Casimir inequalities for a spin-(½, 1, 1, 3/2) Heisenberg strip with four sites and two triangles per cell

Each cell n ∈ ℤ has spins aₙ, bₙ, cₙ and dₙ of lengths ½, 1, 1 and 3/2 (ħ = 1), and

H = Σₙ [2 (aₙ·bₙ + aₙ·cₙ + bₙ·cₙ + bₙ·dₙ + cₙ·dₙ) − 3 aₙ·aₙ₊₁].

Bound the ground-state energy per cell, e, in exact rationals by adding angular momenta.

Bounds and percentage ranges are rounded outwards (lower ends down, upper ends up), but a fraction's decimal after ≈ is rounded to the nearest. The gap and percentages come from the printed bounds.

Averaged over n, let x = ⟨aₙ·bₙ + aₙ·cₙ⟩/2, y = ⟨aₙ·aₙ₊₁⟩, z = ⟨bₙ·cₙ⟩ and u = ⟨bₙ·dₙ + cₙ·dₙ⟩/2, so that e = 4x − 3y + 2z + 4u. A block here is two groups of spins, with one coupling inside each and one between them. The pairs in a group of total length A add up to [A(A + 1) − Σs(s + 1)]/2, and groups of lengths A ≥ B have a scalar product in [−B(A + 1), AB]. A block's lowest level, averaged over its images under the lattice's symmetries, is a linear inequality on the means, and a linear program combines these.

Single bonds give x ≥ −1, y ≤ 1/4, z ≥ −2 and u ≥ −5/2, so e ≥ −4 − 3/4 − 4 − 10 = −75/4 = −18.75.

Blocks of three spins:
- a₁·(b₁ + c₁) ≥ −½×(2 + 1), so x ≥ −3/4 (the last optimum had −1).
- (b₁ + c₁ + d₁)² ≥ 3/4 (spin ½ or more) puts its three pairs' sum at or above (3/4 − 2×2 − 15/4)/2, so z + 2u ≥ −7/2 (was −7).
Then e = 4x − 3y + 2(z + 2u) ≥ −3 − 3/4 − 7 = −43/4 = −10.75. An optimal point is x = −3/4, y = 1/4, z = 1, u = −9/4. Such blocks of four, five or six gain nothing in x, y, z and u alone.

All two-group blocks of up to six among nine consecutive spins (ordered a₁, b₁, c₁, d₁, a₂, …), with 18 unknowns, stay at −43/4.

From above, take products of blocks in which two groups at full length are coupled to their least total spin. The projection theorem gives the moments, and a bond between blocks has their product. Periods of 1 and 2 cells were searched.
- Single spins, repeated every cell: point a₁, d₁ up and b₁, c₁ down. Then x = −1/2, y = 1/4, z = 1 and u = −3/2, so e ≤ −27/4 = −6.75.
- Pairs, repeated every cell: couple d₁ with c₁ to total spin ½, pointing up, so that ⟨c₁·d₁⟩ = −5/2, ⟨dᶻ₁⟩ = 5/6 and ⟨cᶻ₁⟩ = −1/3; point a₁ up and b₁ down. Then x = (−1/2 − 1/6)/2 = −1/3, y = 1/4, z = 1/3 and u = (−5/2 − 5/6)/2 = −5/3, so e ≤ −97/12 ≈ −8.0833.
- Up to five spins, repeated every cell: couple a₁ + d₁ (spin 2) with b₁ + c₁ (spin 2) to a singlet, so that, for example, ⟨a₁·b₁⟩ = −3/4 and ⟨b₁·d₁⟩ = −9/4. Then x = −3/4, y = 0, z = 1 and u = −9/4, so e ≤ −10.

Numerically, weighted clusters of 9 spins certify e ≥ −10.245 (0.2 s for the best cluster tried), and a matrix-product state of bond dimension 32 certifies e ≤ −10.198 (2 s). The gap between the rational bounds −43/4 and −10 is 0.750, about 7.4% of |e| ≈ 10.198. By the numerical bounds, the rational lower bound's own error is 67 to 74% of that gap.

The matrix-product state has x = −0.715, y = 0.118, z = 1.000 and u = −2.246 (uncertified). Its excess over −43/4 is the sum of each inequality's slack times its multiplier:

inequality | slack | multiplier | product
x ≥ −3/4 | 0.035 | 4 | 0.140
y ≤ 1/4 | 0.132 | 3 | 0.396
z + 2u ≥ −7/2 | 0.008 | 2 | 0.016

These products, from the rounded means, add up to 0.552.